The zero-point energy of springs on an infinite decorated chain of three sites per cell

Each site has a position x and a momentum p = −i∂/∂x. H is the sum of h over all shifts of the site numbers by multiples of 3. Enclose the ground-state energy per cell, e₀, for
  (a) 2h = p₁² + p₂² + p₃² + 4x₁² + 4x₂² + 4x₃² + (x₁ − x₂)² + (x₁ − x₃)² + (x₁ − x₅)² + (x₂ − x₃)² + (x₃ − x₆)²
  (b) 2h = p₁² + p₂² + p₃² + 3x₁² + 4x₂² + 4x₃² + 2(x₁ − x₂)² + 2(x₁ − x₃)² + 4(x₁ − x₅)² + 4(x₂ − x₃)² + (x₃ − x₆)²
  (c) 2h = p₁² + p₂² + p₃² + 3x₁² + 3x₂² + x₃² + (x₁ − x₂)² + (x₁ − x₃)² + 4(x₁ − x₅)² + (x₂ − x₃)² + (x₃ − x₆)²

Bounds are rounded outwards (lower ones down, upper ones up), and the rounded matrix W has its diagonal lowered where the proof needs it. Percentages come from the rounded numbers as printed.

(a) The potential is xᵀKx/2, with K = {K₁₁ = 7, K₁₂ = −1, K₁₃ = −1, K₁₅ = −1, K₂₂ = 7, K₂₃ = −1, K₃₃ = 8, K₃₆ = −1}, symmetric and periodic, with traces taken per cell. Dropping the springs gives e₀ ≥ 3, and a product of Gaussians gives e₀ ≤ ½Σ√Kᵢᵢ = √2 + √7 ≤ 4.0600. The exact answer is ½ tr √K, so let W be a rounded, symmetric √K. With A = ∇ + Wx and R = K − W², 2H = A†·A + ΣWᵢᵢ + xᵀRx. If R is diagonally dominant then R ⪰ 0, and ½ tr W is a lower bound. The energy of the state exp(−xᵀWx/2) exceeds that by ¼ tr(RW⁻¹), which is at most (tr R)/(4w) if W ⪰ w > 0.

Take W = {W₁₁ = 2.5, W₁₂ = −0.2, W₁₃ = −0.2, W₁₅ = −0.2, W₂₂ = 2.5, W₂₃ = −0.2, W₃₃ = 2.7, W₃₆ = −0.2}.
Then R = {R₁₁ = 0.63, R₁₂ = −0.04, R₁₄ = −0.04, R₁₆ = −0.08, R₂₂ = 0.63, R₂₅ = −0.04, R₂₆ = −0.04, R₃₃ = 0.55, R₃₄ = −0.04, R₃₅ = −0.08, R₃₆ = 0.08, R₃₉ = −0.04}, whose diagonal dominates by 0.39, 0.39, 0.07. So e₀ ≥ 3.85. Gershgorin's discs give w = 1.9, and e₀ ≤ 3.85 + 1.81/(4·1.9) = 3107/760 ≤ 4.0882, which does not improve on the earlier upper bound.

Take W = {W₁₁ = 2.58, W₁₂ = −0.2, W₁₃ = −0.2, W₁₅ = −0.2, W₁₆ = −0.02, W₂₂ = 2.58, W₂₃ = −0.2, W₃₃ = 2.74, W₃₅ = −0.02, W₃₆ = −0.18}.
Then R = {R₁₁ = 0.2232, R₁₂ = −0.008, R₁₃ = 0.0164, R₁₄ = −0.044, R₁₅ = 0.024, R₁₆ = 0.0304, R₁₈ = −0.0004, R₁₉ = −0.0036, R₂₂ = 0.2232, R₂₃ = 0.0164, R₂₅ = −0.044, R₂₆ = −0.04, R₃₃ = 0.3468, R₃₄ = −0.04, R₃₅ = 0.0304, R₃₆ = −0.0216, R₃₈ = −0.0036, R₃₉ = −0.0324}, whose diagonal dominates by 0.0124, 0.0124, 0.058. So e₀ ≥ 3.95. Gershgorin's discs give w = 1.94, and e₀ ≤ 3.95 + 0.7932/(4·1.94) ≤ 4.0523.

Hence 3.95 ≤ e₀ ≤ 4.0523, a gap of 9.7% of the upper bound on what the springs add (4.0523 − 3 = 1.0523). Numerically (uncertified) e₀ ≈ 4.0260, so the lower bound has 74% of the slack.

(b) Now K = {K₁₁ = 11, K₁₂ = −2, K₁₃ = −2, K₁₅ = −4, K₂₂ = 14, K₂₃ = −4, K₃₃ = 12, K₃₆ = −1}. Without springs, e₀ ≥ 2 + √3/2 ≥ 2.8660, and a product of Gaussians gives e₀ ≤ ½Σ√Kᵢᵢ = √3 + √11/2 + √14/2 ≤ 5.2612.

Keeping only the diagonal and the bonds, take W = {W₁₁ = 2.9, W₁₂ = −0.3, W₁₃ = −0.3, W₁₅ = −0.6, W₂₂ = 3.4, W₂₃ = −0.6, W₃₃ = 3, W₃₆ = −0.2}.
Then R = {R₁₁ = 2.05, R₁₂ = −0.29, R₁₃ = −0.41, R₁₄ = −0.18, R₁₅ = −0.22, R₁₆ = −0.42, R₂₂ = 1.63, R₂₃ = −0.25, R₂₅ = −0.18, R₂₆ = −0.12, R₃₃ = 2.47, R₃₄ = −0.06, R₃₅ = −0.3, R₃₆ = 0.2, R₃₉ = −0.04}, whose diagonal dominates by 0.29, 0.09, 0.43. So e₀ ≥ 4.65. Gershgorin's discs give w = 1.7, and e₀ ≤ 4.65 + 6.15/(4·1.7) = 3777/680 ≤ 5.5545, which does not improve on the earlier upper bound.

Take W = {W₁₁ = 3.1, W₁₂ = −0.35, W₁₃ = −0.35, W₁₄ = −0.05, W₁₅ = −0.6, W₁₆ = −0.05, W₂₂ = 3.5, W₂₃ = −0.6, W₂₅ = −0.05, W₃₃ = 3.25, W₃₅ = −0.05, W₃₆ = −0.15}.
Then R = {R₁₁ = 0.7775, R₁₂ = 0.04, R₁₃ = −0.0275, R₁₄ = 0.0825, R₁₅ = −0.1225, R₁₆ = −0.1125, R₁₇ = −0.0025, R₁₈ = −0.0625, R₁₉ = −0.01, R₂₂ = 0.9, R₂₃ = −0.1125, R₂₄ = −0.035, R₂₅ = 0.11, R₂₆ = −0.1375, R₂₈ = −0.0025, R₃₃ = 0.905, R₃₄ = −0.0875, R₃₅ = 0.0075, R₃₆ = −0.0725, R₃₈ = −0.01, R₃₉ = −0.0225}, whose diagonal dominates by 0.11, 0.1475, 0.21. So e₀ ≥ 4.925. Gershgorin's discs give w = 1.65, and e₀ ≤ 4.925 + 2.5825/(4·1.65) = 2807/528 ≤ 5.3163, which does not improve on the earlier upper bound.

Hence 4.925 ≤ e₀ ≤ 5.2612, a gap of 14% of the upper bound on what the springs add (5.2612 − 2.866 = 2.3952). Numerically e₀ ≈ 5.1233, so the lower bound has 59% of the slack.

(c) Now K = {K₁₁ = 9, K₁₂ = −1, K₁₃ = −1, K₁₅ = −4, K₂₂ = 9, K₂₃ = −1, K₃₃ = 5, K₃₆ = −1}. Without springs, e₀ ≥ 1/2 + √3 ≥ 2.2320, and a product of Gaussians gives e₀ ≤ ½Σ√Kᵢᵢ = 3 + √5/2 ≤ 4.1181.

Take W = {W₁₁ = 2.7, W₁₂ = −0.2, W₁₃ = −0.2, W₁₅ = −0.7, W₂₂ = 2.7, W₂₃ = −0.2, W₃₃ = 1.8, W₃₆ = −0.2}.
Then R = {R₁₁ = 1.14, R₁₂ = 0.04, R₁₃ = −0.14, R₁₄ = −0.14, R₁₅ = −0.22, R₁₆ = −0.18, R₂₂ = 1.14, R₂₃ = −0.14, R₂₅ = −0.14, R₂₆ = −0.04, R₃₃ = 1.6, R₃₄ = −0.04, R₃₅ = −0.18, R₃₆ = −0.28, R₃₉ = −0.04}, whose diagonal dominates by 0.24, 0.24, 0.24. So e₀ ≥ 3.6. Gershgorin's discs give w = 1, and e₀ ≤ 3.6 + 3.88/(4·1) = 4.57, which does not improve on the earlier upper bound.

Take W = {W₁₁ = 2.84, W₁₂ = −0.18, W₁₃ = −0.22, W₁₄ = −0.02, W₁₅ = −0.7, W₁₆ = −0.04, W₂₂ = 2.84, W₂₃ = −0.22, W₂₅ = −0.02, W₂₆ = −0.02, W₃₃ = 2.1, W₃₄ = −0.02, W₃₅ = −0.04, W₃₆ = −0.24, W₃₉ = −0.02}.
Then R = {R₁₁ = 0.3608, R₁₂ = −0.0556, R₁₃ = 0.0036, R₁₄ = −0.0256, R₁₅ = −0.0488, R₁₆ = −0.0176, R₁₇ = −0.0012, R₁₈ = −0.0296, R₁₉ = −0.0288, R₁,₁₂ = −0.0008, R₂₂ = 0.3608, R₂₃ = 0.0036, R₂₄ = −0.016, R₂₅ = −0.0256, R₂₆ = 0.0336, R₂₇ = −0.0004, R₂₈ = −0.0012, R₂₉ = −0.0096, R₂,₁₂ = −0.0004, R₃₃ = 0.3732, R₃₄ = 0.0336, R₃₅ = −0.0176, R₃₆ = −0.028, R₃₇ = −0.0096, R₃₈ = −0.0288, R₃₉ = 0.0248, R₃,₁₀ = −0.0004, R₃,₁₁ = −0.0008, R₃,₁₂ = −0.0096, R₃,₁₅ = −0.0004}, whose diagonal dominates by 0.0624, 0.0624, 0.0588. So e₀ ≥ 3.89. Gershgorin's discs give w = 1.02, and e₀ ≤ 3.89 + 1.0948/(4·1.02) = 499/120 ≤ 4.1584, which does not improve on the earlier upper bound.

Hence 3.89 ≤ e₀ ≤ 4.1181, a gap of 12% of the upper bound on what the springs add (4.1181 − 2.232 = 1.8861). Numerically e₀ ≈ 3.9995, so the upper bound has 52% of the slack.